Stretching zero-point energy of triplet CCS

Consider the 2 bonds of triplet CCS, leaving out all other motion: 1 is C–C (1.309 Å, a = 2.18 Å⁻¹); 2 is C–S (1.566 Å, a = 1.86 Å⁻¹). With Δrᵢ a bond's extension and aᵢ its Morse parameter, let xᵢ = aᵢΔrᵢ ∈ ℝ, pᵢ = −i∂/∂xᵢ and yᵢ = 1 − exp(−xᵢ). Wilson's kinetic matrix and B3LYP/def2-TZVPP force constants, rounded and without couplings under 0.4%, give symmetric matrices g and f. In cm⁻¹, H = p·gp + y·fy, with

p·gp = 13.35p₁² + 6.684p₂² − 11.39p₁p₂,
y·fy = 46700y₁² + 53790y₂² + 7729y₁y₂.

Bound its lowest eigenvalue E. All claims are about this model, not about experiment.

Bounds, including any figure marked "at least" or "at most", are rounded outwards (lower ones down, upper ones up); within lower bounds, ε and d·η/2 are rounded up, and the bonds' energies down, while the full N is shrunk slightly. The percentages below come from the printed numbers.

Uncoupled, each bond would be a Morse oscillator with energy √(gᵢᵢfᵢᵢ) − gᵢᵢ/4, in all 786.248 + 597.939 = 1384.187. Since |2gᵢⱼpᵢpⱼ| ≤ ε(gᵢᵢpᵢ² + gⱼⱼpⱼ²) for ε = |gᵢⱼ|/√(gᵢᵢgⱼⱼ), and likewise for f, paying for the cross terms leaves the shares (0.397, 0.397) of the gᵢᵢ and (0.922, 0.922) of the fᵢᵢ. So E ≥ 476.38 + 362.1 = 838.48, and with one quantum in bond 2 the next level is at least 1558.71.

Completing a square with any vector field F(x) gives p·gp ≥ div F − F·g⁻¹F. Take F = N(y − η) for a matrix N with diagonal d, so that div F = Σdᵢ(1 − yᵢ), and put η = f⁻¹d/2. What remains is a quadratic form, and

E ≥ tr N − d·η/2 whenever f − Nᵀg⁻¹N ⪰ 0.

For N = diag(540, 371.5) that matrix has the pivots 12400, 29.5, and E ≥ 911.5 − 2.07. The choice N = √(gf) makes the matrix vanish. Its trace is half the sum of the harmonic frequencies 869.8, 1731.8, which before their rounding is at least 1300.83. It has d = (751.86, 548.98) and η = (0.00767, 0.00455), whose unrounded values give d·η/2 ≤ 4.14. A rounded version that passes the test exactly is N = [751.85, −195.83; −184.59, 548.97], which gives 1296.68.

From above, take the product of exp(−bᵢ(1 − mᵢ)xᵢ + bᵢyᵢ), with b = (59.14, 89.71) and means ⟨y⟩ = m = (0.00804, 0.005). Its energy is 689.90 (kinetic) + 689.95 (variances) + 4.67 (m·fm). Ritz's method multiplies it by polynomials in y. Each distance below is to the best opposite bound, 1296.71 or 1296.96, relative to the anharmonic correction 4.14.

method | bound | distance | time
N diagonal | ≥ 909.43 | 9360% | 20 ms
N full (4 entries) | ≥ 1296.69 | 6.5% | 2 ms
degree 0 (1 function) | ≤ 1384.6 | 2120% | 10 ms
degree 2 (6 functions) | ≤ 1303.8 | 171% | 10 ms
degree 4 (15 functions) | ≤ 1297.60 | 21% | 10 ms
degree 6 (28 functions) | ≤ 1297.02 | 7.5% | 10 ms
degree 8 (45 functions) | ≤ 1296.96 | 6.0% | 10 ms

Temple's inequality, with the variance 62.19 at degree 8 and the next level's bound 1558.71, gives E ≥ 1296.71. That beats the full N. So 1296.71 ≤ E ≤ 1296.96 for triplet CCS, and the uncoupled value is too high by at least 87.

Relative to the diagonal, bonds 1 and 2 are coupled by −0.603 in g and 0.077 in f, and their y's have correlation −0.364 in the Ritz state. Ignoring it costs at most 390 from below (N diagonal) and at most 88 from above (a product).

Gaps and ratios use the printed bounds unless stated. Intermediate decimals and uncertified values are each rounded from full precision. The final lower bound is from Temple's inequality. The rounded N that is printed proves less.